Glauber dynamics of the three-state Potts model on the breathing kagome lattice

Every site of the breathing kagome lattice (each site has 2 up-triangle bonds and 2 down-triangle bonds) has a colour a, b or c. A configuration's weight has a factor 5/3 per up-triangle bond with equal colours, 2/3 per down-triangle bond with equal colours and 2 per a. At rate 1 each site is redrawn given the rest. Bound the generator's least nonzero decay rate Δ, for all large periodic systems whose sides are multiples of 6 cells.

All bounds and ranges are rounded outwards (lower limits down, upper ones up). The percentage width comes from the printed bounds.

Dobrushin's bound. A one-site difference between two coupled copies heals at rate 1. It spreads to a neighbour no faster than its influence, the total variation by which it changes that neighbour's law. So Δ ≥ 1 − Σ influence. Throughout, outside neighbours are treated as independent, even if shared or adjacent, which only adds cases. A site's law, as one neighbour (the partner) changes, with one row for each value of its odds, up to symmetry:
other neighbours | odds a:b:c without the partner | odds if the partner is a, b, c | influence (decimals rounded up)
up-triangle bond (largest only):
up-triangle a, down-triangle aa | 40:27:27 | 200:81:81, 40:45:27, 40:27:45 | 495/2534
up-triangle a, down-triangle ab | 20:6:9 | 100:18:27, 20:10:9, 20:6:15 | 240/1189
up-triangle b, down-triangle aa | 8:15:9 | 40:45:27, 8:25:9, 8:15:15 | 80/399
up-triangle b, down-triangle ac | 4:5:2 | 20:15:6, 12:25:6, 12:15:10 | 380/1763
up-triangle b, down-triangle ab | 12:10:9 | 20:10:9, 36:50:27, 12:10:15 | 856/4407
up-triangle b, down-triangle cc | 18:15:4 | 30:15:4, 18:25:4, 54:45:20 | 528/2303
up-triangle b, down-triangle bc | 9:5:3 | 15:5:3, 27:25:9, 9:5:5 | 294/1403
up-triangle b, down-triangle bb | 54:20:27 | 90:20:27, 162:100:81, 54:20:45 | 0.2032
down-triangle bond (largest only):
up-triangle aa, down-triangle a | 100:27:27 | 200:81:81, 100:18:27, 100:27:18 | 720/5249
up-triangle ab, down-triangle a | 20:15:9 | 40:45:27, 20:10:9, 20:15:6 | 85/546
up-triangle ab, down-triangle c | 10:5:2 | 20:15:6, 15:5:3, 30:15:4 | 155/943
up-triangle ab, down-triangle b | 30:10:9 | 20:10:9, 90:20:27, 15:5:3 | 770/5343
up-triangle bc, down-triangle b | 18:10:15 | 12:10:15, 54:20:45, 9:5:5 | 105/703
up-triangle bb, down-triangle a | 12:25:9 | 8:25:9, 36:50:27, 12:25:6 | 725/4746
up-triangle bb, down-triangle c | 18:25:6 | 12:25:6, 27:25:9, 18:25:4 | 450/2623
up-triangle bb, down-triangle b | 54:50:27 | 36:50:27, 162:100:81, 27:25:9 | 0.1538
With the largest influences rounded up, 1 − (2·0.2293 + 2·0.1716) gives Δ ≥ 0.1982.

Pairs. Minus the generator is a sum H of projectors hₓ = 1 − (conditional average over site x), which commute unless adjacent, so H² ≥ H + Σ{h,h′} over bonds. Also {h,h′} ≥ −c(h + h′), with c the two sites' maximal correlation given the rest. The largest distinct values:
bond | their odds without each other | joint weights | c²
up-triangle | 4:5:2, 4:5:2 | [[80,60,24], [60,125,30], [24,30,20]] | 0.0452
up-triangle | 4:5:2, 18:15:4 | [[360,180,48], [270,375,60], [108,90,40]] | 0.0483
up-triangle | 9:5:3, 18:15:4 | [[270,135,36], [90,125,20], [54,45,20]] | 0.0459
up-triangle | 18:15:4, 18:15:4 | [[1620,810,216], [810,1125,180], [216,180,80]] | 0.0518
down-triangle | 10:5:2, 10:5:2 | [[100,75,30], [75,25,15], [30,15,4]] | 0.02515
down-triangle | 10:5:2, 18:25:6 | [[180,375,90], [135,125,45], [54,75,12]] | 0.02607
down-triangle | 54:50:27, 18:25:6 | [[1944,4050,972], [2700,2500,900], [1458,2025,324]] | 0.02552
down-triangle | 18:25:6, 18:25:6 | [[324,675,162], [675,625,225], [162,225,36]] | 0.02825
So c ≤ 0.2276 on up-triangle bonds and 0.1681 on down-triangle bonds. Then 1 − (2·0.2276 + 2·0.1681) gives Δ ≥ 0.2086.

Clusters. A semidefinite program shares the products in H² among the connected sets of k sites, so that each set's Σb{h,h′} + Σah is ≥ 0 for every boundary. Then Δ ≥ 1 − Σa, summed over the sets that contain a site.
k | shapes | boundary cases | Δ ≥ (each a constant) | Δ ≥ (each a depends on the neighbours) | unknowns in the latter | seconds
2 | 2 | 342 | 0.2087 | 0.328 | 108 | 0.5

Upper bound. Δ ≤ ⟨H²⟩/⟨H⟩ for any test function. Take Σεₓuₓ, with u = 1, 0, 0 on a, b, c and ε having phases in multiples of π/3 whose differences have mean cosine 1 on up-triangle bonds and −1/2 on down-triangle bonds (averaging over the pattern's symmetric images gives every such bond that mean). With dₓ = hₓuₓ, the ratio is 1 + 2Σ_bonds Re(ε*ε′)⟨dd′⟩/Σ_sites |ε|²⟨d²⟩. Each average lies between its extremes over all boundary conditions of a surrounding patch:
patch | ⟨d²⟩ | ⟨dd′⟩ up-triangle | ⟨dd′⟩ down-triangle | Δ ≤
7 sites (0.04 s) | 0.213 to 0.222 | −0.0413 to −0.0385 | 0.0277 to 0.0294 | 0.529
10 sites (0.07 s) | 0.216 to 0.221 | −0.0411 to −0.0394 | 0.0279 to 0.0293 | 0.518
12 sites (0.2 s) | 0.218 to 0.221 | −0.041 to −0.0397 | 0.0281 to 0.0292 | 0.514
Per cell, the last is 1 + (−6·0.0397 − 3·0.0281)/(3·0.221). So 0.328 ≤ Δ ≤ 0.514, a width of 36% of the upper bound.